A ring of 14 squares around 1/2 of a flux quantum

· · · A ·
B C D E ·
F G ○ H I
J K L M ·
· · · N ·

A flux f = 1/2 threads the hole ○, and the lettered unit squares are field-free, with Neumann walls. Bound the lowest eigenvalue λ₁ of the continuum magnetic Laplacian.

Bounds, including those on the difference between two levels, are rounded outwards (lower ones down, upper ones up). Gaps and that difference come from the printed bounds.

For an upper bound, let ψ have constant modulus, and let its phase change only across the strips from the hole to the outside: D and L of length 1; FG and HI of length 2. They add like resistors, to Σ1/length = 3, so λ₁ ≤ π²/(14×3) ≤ 0.235.

From below, split ψ into its means on the squares and a remainder, which costs at least π². That gives 1/λ₁ ≤ 1/a + 1/π², where a is the lowest level of the squares' graph Laplacian, with the phase π on KL. Less 0.0837, that matrix has these Gaussian pivots:

square | neighbours | diagonal | pivot
A | E | 0.9163 | 0.916
B | C F | 1.9163 | 1.916
C | B D G | 2.9163 | 2.394
D | C E | 1.9163 | 1.499
E | A D H | 2.9163 | 1.158
F | B G J | 2.9163 | 2.231
G | C F K | 2.9163 | 1.542
H | E I M | 2.9163 | 1.981
I | H | 0.9163 | 0.412
J | F K | 1.9163 | 1.208
K | G J L | 2.9163 | 0.546
L | K M | 1.9163 | 0.084
M | H L N | 2.9163 | 1.094
N | M | 0.9163 | 0.0019

All 14 are positive, so a > 0.0837 and λ₁ ≥ 0.0829. On Crouzeix–Raviart triangles of diameter h:

h | edges | Liu's bound | linear Ritz | gap/Ritz | time
1 | 96 | 0.092 | 0.125 | 26% | 10 ms
1/2 | 360 | 0.101 | 0.115 | 12% | 30 ms
1/4 | 1392 | 0.1049 | 0.1103 | 4.9% | 60 ms
1/8 | 5472 | 0.1065 | 0.1087 | 2.0% | 0.3 s

Given Liu's bound on a higher level, Lehmann–Goerisch with quartic elements encloses two.

f | graph bound | given | λ₁ | λ₂ | strips' bound
1/12 | 0.00265 | λ₃ ≥ 0.485 | 0.003441 to 0.003442 | 0.3117 to 0.3118 | π²/1512 ≤ 0.00653
1/6 | 0.0105 | λ₃ ≥ 0.511 | 0.01369 to 0.01370 | 0.2789 to 0.2790 | π²/378 ≤ 0.0262
1/4 | 0.0235 | λ₃ ≥ 0.538 | 0.03051 to 0.03052 | 0.2386 to 0.2387 | π²/168 ≤ 0.0588
1/3 | 0.0413 | λ₃ ≥ 0.561 | 0.05349 to 0.05351 | 0.1966 to 0.1967 | 2π²/189 ≤ 0.105
5/12 | 0.0631 | λ₃ ≥ 0.576 | 0.08182 to 0.08183 | 0.1562 to 0.1563 | 25π²/1512 ≤ 0.164
1/2 | 0.0829 | λ₃ ≥ 0.582 | 0.1075 to 0.1076 | 0.1264 to 0.1265 | π²/42 ≤ 0.235

At f = 1/2 they avoid crossing by 0.0188 to 0.0190, and the lower quartic state has these probabilities, in percent and uncertified:

   ·    ·    ·  2.7    ·
14.7 11.5  5.6  1.7    ·
14.9 12.5    ○  0.2 <0.1
14.7 11.5  5.6  1.7    ·
   ·    ·    ·  2.7    ·